Band minimum with Rashba spin–orbit coupling and a Zeeman term, in an oblique lattice with plane group p1

A spin-½ particle in the infinite plane has H = p² + 0.6 p₁σy − 0.6 p₂σx + 0.2 σz + V, where p₁ and p₂ are the components of −i∇ along ∇x and across it (on the side of ∇y), and

V = −0.3 C₁ − 0.3 C₂ + 0.3 C₃
C₁ = sin x
C₂ = cos y
C₃ = cos(x + y)

The coordinates are the phases bᵢ·r of the cell's reciprocal basis, so ∇² = ∂x² + 0.5∂x∂y + 1.5∂y², with energies in units of ħ²b₁²/2m. Reciprocal vectors G = (h, j) have integer entries, and |G|² = h² + 0.5hj + 1.5j². Bound its least energy E₁ over all Bloch vectors. Γ is the point k = 0.

Bounds are rounded outwards (lower ones down, upper ones up), and squared distances are rounded up. Percentages come from the printed numbers.

Term by term V ≥ −(0.3×1 + 0.3×1 + 0.3×1) = −0.9, and subdividing the cell proves V ≥ v = −0.78. First bound E₀, the least energy of p² + V, whose eigenfunction is positive and so fully symmetric.

function | t = p² | mean square
f₁ = 1 | 0 | 1
f₂ = sin x | 1 | 1/2
f₃ = cos y | 1.5 | 1/2
f₄ = sin y | 1.5 | 1/2
f₅ = sin(x − y) | 2 | 1/2
f₆ = cos(x + y) | 3 | 1/2
f₇ = sin(x + y) | 3 | 1/2
f₈ = cos 2x | 4 | 1/2
f₉ = sin(2x + y) | 6.5 | 1/2

C₁f₁ = f₂
C₂f₁ = f₃
C₃f₁ = f₆
Vf₁ = −0.3 f₂ − 0.3 f₃ + 0.3 f₆
C₁f₂ = (1/2) f₁ − (1/2) f₈
C₂f₂ = (1/2) f₅ + (1/2) f₇
C₃f₂ = −(1/2) f₄ + (1/2) f₉
Vf₂ = −0.15 f₁ − 0.15 f₄ − 0.15 f₅ − 0.15 f₇ + 0.15 f₈ + 0.15 f₉

Orthogonal to f₁ and f₂, p² + V ≥ t + v ≥ 1 − 0.78 = 0.22. So E = −0.116 is a lower bound if the Schur complement of p² + V − E on f₁ and f₂ is nonnegative. Each other function lowers that by at most the product of its couplings over t + v − E, which leaves [[a, b], [b, c]], with
a = 0.116 − 0.045/0.836 − 0.045/2.336 ≥ 0.0429
c = 0.558 − 0.01125/0.836 − 0.01125/1.336 − 0.01125/2.336 − 0.01125/3.336 − 0.01125/5.836 ≥ 0.526
b = −0.15
As a > 0 and ac ≥ b², E₀ ≥ −0.116. From above, f₁ + u f₂ has energy (−0.3 u + 0.5 u²)/(1 + 0.5 u²), and u = 0.29 gives E₀ ≤ −0.043. More functions give −0.0890 ≤ E₀ ≤ −0.0889.

Without V the least energy is min [p² − √(0.36 p² + 0.04)] = −0.2, so E₁ ≥ −0.980. Multiplying the minimizing spinor plane wave by that eigenfunction gives E₁ ≤ E₀ − 0.2 ≤ −0.288. Completing squares, H = (p₁ + 0.3σy)² + (p₂ − 0.3σx)² − 0.18 + 0.2σz + V. A gauge field, even a matrix one, can't bring the kinetic energy below that of the spinor's modulus, so this diamagnetic inequality gives E₁ ≥ E₀ − 0.18 − 0.2 ≥ −0.469. Or give a share s of p² to the spin terms and the rest to V, and add the two parts' least energies. These rows include the best of s = 0.1, 0.2, …, 0.9:

s | spin part ≥ | lattice part ≥ | E₁ ≥
0.3 | −0.334 | −0.126 | −0.460
0.5 | −0.236 | −0.171 | −0.407
0.7 | −0.207 | −0.258 | −0.465

The zone is a polygon with corners (14/23, −10/23), (9/23, 10/23), (9/23, −13/23), (−9/23, 13/23), (−9/23, −10/23) and (−14/23, 10/23). Keep 78 spinor waves, and use H ≥ p² − 0.6 |p| − 0.98 on the rest, with |p| ≥ |G| − max |k|, in a Schur complement at energy 0.6, to get a lower matrix. Cut the domain into cells, and let μ be the lower matrix's least eigenvalue at k, which is at most the lowest band there. For any point c, μ − |k − c|² is concave in k, so its least value at the corners bounds the whole cell. With rounded entries, eight triangles give E₁ ≥ −0.472:

corners | μ there | c | squared distance to c | least difference
(0, 0), (−9/23, −10/23), (−14/23, 10/23) | −0.311, −0.189, −0.190 | (−0.4, 0) | 0.160, 0.282, 0.282 | −0.472
(0, 0), (−9/23, 13/23), (−14/23, 10/23) | −0.311, −0.189, −0.190 | (−0.2, 0.2) | 0.080, 0.202, 0.202 | −0.392
(5/46, 3/46), (−9/23, 13/23), (0, 0) | −0.309, −0.189, −0.311 | (−0.14, 0.22) | 0.079, 0.199, 0.077 | −0.388
(5/46, 3/46), (9/23, 10/23), (−9/23, 13/23) | −0.309, −0.190, −0.189 | (0, 0.3) | 0.082, 0.207, 0.207 | −0.397
(14/23, −10/23), (−9/23, −10/23), (0, 0) | −0.189, −0.189, −0.311 | (0.08, −0.32) | 0.269, 0.269, 0.148 | −0.459
(14/23, −10/23), (5/46, 3/46), (0, 0) | −0.189, −0.309, −0.311 | (0.24, −0.16) | 0.199, 0.079, 0.077 | −0.388
(14/23, −10/23), (9/23, −13/23), (−9/23, −10/23) | −0.189, −0.190, −0.189 | (0.11, −0.43) | 0.248, 0.088, 0.253 | −0.442
(14/23, −10/23), (9/23, 10/23), (5/46, 3/46) | −0.189, −0.190, −0.309 | (0.5, 0) | 0.272, 0.272, 0.147 | −0.462

Ritz's value at about (−0.021, 0.015), found by the bisection below, gives E₁ ≤ −0.310781. The slack is the distance to the best upper bound, as a share of E₀ − E₁ ≈ 0.222. Now bisect the worst cell repeatedly, each half keeping its parent's bound if that is better. Here the corner values and distances aren't rounded.

method | E₁ ≥ | slack | time
diamagnetic | −0.469 | 71% | –
sharing, s = 0.5 | −0.407 | 43% | –
four triangles | −0.711 | 180% | 17 ms
eight triangles | −0.471 | 72% | 54 ms
30 triangles | −0.345 | 15% | 0.3 s
120 triangles | −0.3121 | 0.59% | 1.2 s
500 triangles | −0.310783 | 0.00090% | 4.5 s

So −0.310783 ≤ E₁ ≤ −0.310781. At Γ the band is at least −0.310713, so the minimum isn't there. The spin terms gain between 1.10 and 1.11 times what they do without V. At other couplings:

spin–orbit terms times | E₀ − E₁ | without V | a near-best k
0.5 | [0.204, 0.205] | 0.200 | (0, 0)
1 | [0.221, 0.222] | 0.200 | (−0.02, 0.02)
1.5 | [0.320, 0.321] | 0.252 | (−0.52, 0.19)